Sum-rule bounds on the π polarizability of NHCHCHNH

C₂H₄N₂ is the planar all-trans zigzag NH–CH–CH–NH, numbered 1 to 4 in that order. Its chain bonds lie in the yz plane at ±30° to +y, with the even atoms towards +z, and all its angles are 120°, with the zigzag continued by the H on N1 and the H on N4. Its bonds, and their symmetric copies, are N1–C2 = 1.27, C2–C3 = 1.47, N–H = 1.01 and C–H = 1.09 Å. Ĥ is the Coulomb Hamiltonian of 4 π electrons (26 more are frozen) in 4 orbitals: π₁² π₂² of Hartree–Fock (RHF) in cc-pVDZ, and the 2 virtual π combinations closest to the STO-3G space. Its rounded integrals define a finite-basis problem, not the continuum one. Energies are in Eh, with totals counted from E(RHF) = −186.932 Eh. The Fock levels are π₁ −0.503 (28% each on C2 and C3), π₂ −0.407 (34% each on N1 and N4), π₃ 0.181 (28% each on N1 and N4) and π₄ 0.359 (35% each on C2 and C3). Percentages are uncertified weights of orbitals on atoms and, below, of vectors in excitations i → a of the RHF determinant (only the largest are listed).

ψ is the lowest of 12 ¹Ag states (in C₂h). An excited state n, at ω above it, has strength s = |⟨n|Y|ψ⟩|², where Y sums the electrons' coordinates. Bound α_yy = 2Σs/ω, and likewise α_zz, in atomic units, from the sums m_k = Σsωᵏ, which are expectation values in ψ, and a sharp floor under ω. Bounds are rounded outwards. Widths are taken from the printed bounds; other table entries, intermediate steps and diagnostics use unrounded values.

Y takes ψ into 8 excited ¹Bu states, as 89% π₂ → π₃ and 5.7% π₁ → π₄. The lowest (94% π₂ → π₃) has ω ≥ Δ = 0.444. Both ψ and Δ come from an untimed diagonalization, and are then verified. The sums are m₀ = 3.30024, m₁ = 1.49833, m₂ = 0.688937 and m₃ = 0.323725. Putting every ω at Δ gives Unsöld's α_yy ≤ 2m₀/Δ = 6.6005/0.444 ≈ 14.9. The mean is a₁ = m₁/m₀ = 0.45400, so by convexity α_yy ≥ 6.6005/0.45400 ≈ 14.53. With the variance b₁² = m₂/m₀ − a₁² ≈ 0.00263, the worst case is a 2×2 matrix with elements a₁, b₁ and a* that has one level at Δ. That needs a* = 0.444 + 0.00263/(0.45400 − 0.444) ≈ 0.707, so α_yy ≤ 6.6005/(0.45400 − 0.00263/0.7072) ≈ 14.66. From m₃ the true element is a₂ ≈ 0.8054, and 6.6005/(0.45400 − 0.00263/0.8054) ≈ 14.6438 is a lower bound again. In general the sums through m_2k fix k Lanczos steps, and α_yy = 2m₀/(a₁ − b₁²/(a₂ − b₂²/…)). As the derivatives of 1/ω alternate in sign, this is too low when cut off after a_k (Gauss), and too high when closed by the a* that puts a pole at Δ (Radau):
k | a_k | b_k | a* | α_yy ≥ | ≤ | width/middle
1 | 0.4540 | 0.05131 | 0.7072 | 14.53 | 14.66 | 0.89%
2 | 0.8054 | 0.2211 | 0.9421 | 14.6438 | 14.6512 | 0.051%
3 | 1.057 | 0.2947 | 1.197 | 14.6502 | 14.6508 | 0.0041%

The 3 steps take 0.3 ms. At k = 2, Gauss puts the rounded strengths 3.234 at 0.447 and 0.066 at 0.813, and Radau 3.157 at 0.444, 0.136 at 0.651 and 0.007 at 1.107. The uncertified spectrum's main lines are 3.16 at 0.444 (94% π₂ → π₃) and 0.126 at 0.640 (91% π₁ → π₄). Radau's pole at Δ gives 97% of its bound, and the real level 97% of α_yy. The upper side has 5.4% of the unrounded slack. The oscillator strengths sum to 2m₁ = 3.00, against 4 active electrons.

Z takes ψ into 8 excited ¹Bu states, as 62% π₁ → π₄ and 33% π₂ → π₃. The lowest (94% π₂ → π₃) has ω ≥ Δ = 0.444. Here m₀ = 0.9089, so α_zz ≤ 1.818/0.444 ≈ 4.10, and then:
k | a_k | b_k | a* | α_zz ≥ | ≤ | width/middle
1 | 0.5691 | 0.1040 | 0.5305 | 3.19 | 3.32 | 4.0%
2 | 0.5969 | 0.1956 | 1.020 | 3.2993 | 3.3067 | 0.22%
3 | 1.121 | 0.3291 | 1.519 | 3.30593 | 3.30642 | 0.015%

By each table's last row, the difference α_yy − α_zz lies in [11.34378, 11.34487], and its sign is settled at k = 1. At a frequency ν < 0.444, 2/ω becomes 1/(ω − ν) + 1/(ω + ν). At k = 3, the ν² coefficient of α_yy lies in [73.084, 73.115], and α_yy(ν) in:
ν | k = 1 | k = 2 | k = 3
0.13 | [15.83, 16.02] | [15.988, 16.002] | [16.0001, 16.0014]
0.27 | [22.49, 23.12] | [23.001, 23.083] | [23.069, 23.080]
0.4 | [64.9, 76.6] | [73.3, 76.2] | [75.54, 76.13]

Changing C2–C3 from 1.47 Å, with new orbitals:
C2–C3 | Δ | m₀ | a₁ | b₁ | α_yy at k = 1 | at k = 3
1.30 Å | 0.421 | 3.643 | 0.4268 | 0.0450 | [17.07, 17.18] | [17.1674, 17.1683]
1.60 Å | 0.461 | 3.090 | 0.4729 | 0.0501 | [13.06, 13.18] | [13.1641, 13.1646]
1.80 Å | 0.484 | 2.863 | 0.4947 | 0.0439 | [11.575, 11.644] | [11.6373, 11.6377]

So α_yy falls at each step from 1.30 Å to 1.80 Å.